Density-matrix conditions for a 12-site piece of the triangular lattice in the Hubbard model

The sites, with one orbital each, lie on a triangular grid:

                   1   2
 3   4   5   6   7   8
   9      10  11
            12

The 18 nearest-neighbour bonds are 1–2, 3–4–5–6–7–8, 10–11–12, 1–7, 1–8, 2–8, 3–9, 4–9, 5–10, 6–10, 6–11, 7–11 and 10–12. The Hamiltonian is H = −t Σ hᵢⱼ + U Σ nᵢ↑nᵢ↓, where hᵢⱼ = Σσ (c†ᵢσ cⱼσ + h.c.) hops along a bond. Here t = 1 and U = 6, so energies are in units of t.

We bound E₀, the lowest energy of this finite lattice model with six electrons and any spin, by minimizing ⟨H⟩ under conditions that every two-electron density matrix obeys. The dual solutions are verified in interval arithmetic.

Bounds are rounded outwards (lower ones down, upper ones up). Gaps, gains and their percentages come from the printed numbers.

The one-electron levels are −3.411, −2.443, −2.086, −0.676, −0.458, 0.637, 1 (three times), 1.534, 1.903 and 2, so six free electrons close a shell below a gap of 1.410. The best determinant found, which breaks spin symmetry with |n↑ − n↓| up to 0.34, gives E₀ ≤ −11.3168 and a Lanczos vector of spin 0 over 48,400 determinants gives E₀ ≤ −13.1177, a correlation energy of 1.8009.

Averaged over spin rotations and the four permutations of the sites that preserve H, the one- and two-electron density matrices have 2967 distinct entries, which fix ⟨H⟩ and are tied by ⟨Σnᵢ⟩ = 6 and ⟨c†c(Σnᵢ − 6)⟩ = 0. Condition D asks for ⟨A†A⟩ ≥ 0 for every combination A of products cc, which gives blocks of 78 singlet and 66 triplet pairs. Alone, it lets all 15 electron pairs take the ground state of two electrons with the one-body terms divided by 5. That energy is at least −1.2218 for a singlet and −1.1709 for a triplet, so E₀ ≥ 15×(−1.2218) = −18.3270. This puts 5.21 electrons in one orbital.

Q does the same for c†c†, and G for c†c less a constant, with 144 charge and 144 spin operators. T1 and T2 ask for ⟨A†A + AA†⟩ ≥ 0 with A made of ccc or of c†cc, in which three-electron terms cancel. Here their terms lie on at most two sites or on one of the 26 connected triples. Symmetry splits the blocks further.

conditions | largest block | seconds | E₀ ≥ | gap/correlation energy
DQ | 57 | 8.5 | −14.638 | 84%
DG | 102 | 15 | −13.290 | 9.6%
DQG | 102 | 16 | −13.2295 | 6.2%
DQG + T1 | 133 | 21 | −13.2207 | 5.7%
DQG + T2 terms within a bond | 102 | 17 | −13.2271 | 6.1%
DQG + T2 terms on any two sites | 286 | 27 | −13.2013 | 4.6%
DQG + T1 + T2 | 409 | 58 | −13.1578 | 2.2%

The optima found violate the missing conditions by these lowest eigenvalues, for A with a unit vector of coefficients over distinct products of spin orbitals.

optimum | Q (singlet, triplet) | G (charge, spin) | T1 (spin ½, 3/2) | T2 (spin ½, 3/2)
D | −1.9, −1.9 | −2.9, −10 | −1.7, −1.3 | −6.4, −6.4
DQ | imposed | −0.098, −0.23 | −0.045, −0.013 | −0.21, −0.20
DG | −0.053, ≥ 0 | imposed | −0.036, ≥ 0 | −0.022, −0.0040
DQG | imposed | imposed | −0.0069, ≥ 0 | −0.014, −0.0035
DQG + T1 | imposed | imposed | imposed | −0.014, −0.0034

A most violated T2 operator at the DQG optimum has 4%, 68% and 28% of its weight on one, two and three sites. Of the 0.0717 that T1 and T2 gain together, T1 alone brings 12% and T2 within bonds 3%. Taking one block out of DQG lowers its unrounded bound by 2.156 for D's singlets, 0.457 for G's spin block, 0.060 for Q's singlets, 0.021 for G's charge block and 0.014 for D's triplets, and by under 0.001 for Q's triplets. Some of the uncertified optimal moments compare with the symmetry-averaged trial state's as follows.

moment | DQ | DQG | all five | trial state
⟨n₁⟩ | 0.579 | 0.562 | 0.562 | 0.566
⟨n₂⟩ | 0.457 | 0.454 | 0.453 | 0.455
⟨n₃⟩ | 0.541 | 0.545 | 0.558 | 0.567
⟨n₄⟩ | 0.624 | 0.622 | 0.631 | 0.640
⟨n₅⟩ | 0.391 | 0.427 | 0.408 | 0.394
⟨n₁↑n₁↓⟩ | 0.007 | 0.026 | 0.027 | 0.028
⟨n₂↑n₂↓⟩ | 0.002 | 0.011 | 0.012 | 0.012
⟨n₃↑n₃↓⟩ | 0.006 | 0.017 | 0.020 | 0.021
⟨n₄↑n₄↓⟩ | 0.012 | 0.030 | 0.034 | 0.035
⟨n₅↑n₅↓⟩ | 0.001 | 0.008 | 0.009 | 0.010
⟨h₁₂⟩ | 0.959 | 0.917 | 0.921 | 0.928
⟨h₁₇⟩ | 0.873 | 0.835 | 0.837 | 0.840
⟨h₁₈⟩ | 1.070 | 1.010 | 1.014 | 1.021
⟨h₃₄⟩ | 1.071 | 1.006 | 1.030 | 1.046
⟨h₃₉⟩ | 1.017 | 0.988 | 1.008 | 1.023
⟨S₁·S₂⟩ | −0.171 | −0.110 | −0.112 | −0.114
⟨S₁·S₇⟩ | −0.147 | −0.095 | −0.092 | −0.091
⟨S₁·S₈⟩ | −0.262 | −0.161 | −0.163 | −0.167
⟨S₃·S₄⟩ | −0.246 | −0.169 | −0.180 | −0.188
natural occupation 2 | 1.956 | 1.872 | 1.873 | 1.875
natural occupation 3 | 1.804 | 1.781 | 1.817 | 1.841
natural occupation 4 | 0.044 | 0.097 | 0.091 | 0.089
natural occupation 5 | 0.044 | 0.063 | 0.055 | 0.056

As U varies, the first three rungs give these lower bounds.

U | best determinant | trial spin | E₀ ≤ | DQ | DG | DQG | last gap/correlation energy
−4 | −19.275 | 0 | −20.702 | −62.131 | −20.818 | −20.786 | 5.9%
1 | −15.0853 | 0 | −15.1596 | −15.347 | −15.1656 | −15.1630 | 4.6%
2 | −14.297 | 0 | −14.575 | −15.069 | −14.600 | −14.589 | 5.0%
4 | −12.737 | 0 | −13.710 | −14.783 | −13.798 | −13.764 | 5.5%
8 | −10.293 | 0 | −12.696 | −14.551 | −12.954 | −12.873 | 7.4%
16 | −8.643 | 0 | −11.808 | −14.398 | −12.325 | −12.201 | 12%